A pentagon in the magnetic field B = 2

The vertices are (0, 0), (1, 0), (6, 1), (6, 3) and (0, 2). Bound the lowest eigenvalue λ₁ of the continuum (−i∇ − A)², with curl A = B and hard walls.

Bounds, including that on |A|, are rounded outwards (lower ones down, upper ones up). Percentages come from the printed bounds.

The flux is 2×12.5/2π = 3.98 quanta. Take A = B(0.1x − 0.8y + 0.9, 0.2x − 0.1y − 0.4).

corner | A/B | squared
(0, 0) | (0.9, −0.4) | 0.97
(1, 0) | (1, −0.2) | 1.04
(6, 1) | (0.7, 0.7) | 0.98
(6, 3) | (−0.9, 0.5) | 1.06
(0, 2) | (−0.7, −0.6) | 0.85

So |A| ≤ 1.03B, and by the triangle inequality no √λₙ moves faster than 1.03 per unit of B. If the bound so carried for level n exceeds Ritz value n − 1, Lehmann–Goerisch restores tight lower bounds below n. Each step thus spends at least one level. At B = 0, where Lehmann–Goerisch starts the chain from Liu's bound on a higher level, 2.5778 ≤ λ₁ ≤ 2.5779. Each row carries one bound to the next field, checks it against the Ritz value below it, and encloses λ₁ there.

at the old B | new B | carried bound | Ritz | λ₁
λ₂₁ ≥ 26.51 | 0.08 | (√26.51 − 0.0824)² ≥ 25.66 | λ₂₀ ≤ 25.41 | 2.578 to 2.579
λ₂₀ ≥ 25.24 | 0.2 | (√25.24 − 0.1236)² ≥ 24.01 | λ₁₉ ≤ 23.68 | 2.582 to 2.583
λ₁₈ ≥ 23.40 | 0.24 | (√23.40 − 0.0412)² ≥ 23.00 | λ₁₇ ≤ 22.61 | 2.584 to 2.585
λ₁₆ ≥ 22.04 | 0.36 | (√22.04 − 0.1236)² ≥ 20.89 | λ₁₅ ≤ 20.76 | 2.593 to 2.594
λ₁₅ ≥ 20.61 | 0.5 | (√20.61 − 0.1442)² ≥ 19.32 | λ₁₄ ≤ 19.21 | 2.608 to 2.609
λ₁₃ ≥ 18.97 | 0.8 | (√18.97 − 0.309)² ≥ 16.37 | λ₁₂ ≤ 16.30 | 2.656 to 2.657
λ₁₂ ≥ 16.23 | 0.94 | (√16.23 − 0.1442)² ≥ 15.08 | λ₁₁ ≤ 14.94 | 2.686 to 2.687
λ₁₁ ≥ 14.89 | 1.06 | (√14.89 − 0.1236)² ≥ 13.95 | λ₁₀ ≤ 13.79 | 2.715 to 2.716
λ₁₀ ≥ 13.76 | 1.22 | (√13.76 − 0.1648)² ≥ 12.56 | λ₉ ≤ 12.42 | 2.759 to 2.760
λ₉ ≥ 12.40 | 1.4 | (√12.40 − 0.1854)² ≥ 11.12 | λ₈ ≤ 11.08 | 2.816 to 2.817
λ₇ ≥ 10.91 | 1.5 | (√10.91 − 0.103)² ≥ 10.24 | λ₆ ≤ 10.13 | 2.850 to 2.851
λ₆ ≥ 10.12 | 1.8 | (√10.12 − 0.309)² ≥ 8.249 | λ₅ ≤ 8.204 | 2.967 to 2.968
λ₅ ≥ 8.193 | 2 | (√8.193 − 0.206)² ≥ 7.056 | λ₄ ≤ 6.219 | 3.05670 to 3.05672

After 13 steps with 711 quintic functions (2.2 s), 3.05670 ≤ λ₁ ≤ 3.05672, a width of 0.0042% of the magnetic shift, which is about 3.05672 − 2.5778 = 0.47892. Also 3.700 ≤ λ₂ ≤ 3.701 and 4.753 ≤ λ₃ ≤ 4.754. The Landau bound λ₁ ≥ B reaches 65% of λ₁, and the diamagnetic bound, which is the field-free 2.5778, reaches 84%. Uncertified, the field-free state has the position covariance C ≈ [1.14, 0.186; 0.186, 0.174], so its shift B² det C/tr C ≈ 0.499 in the best linear gauge is 1.04 times the true one.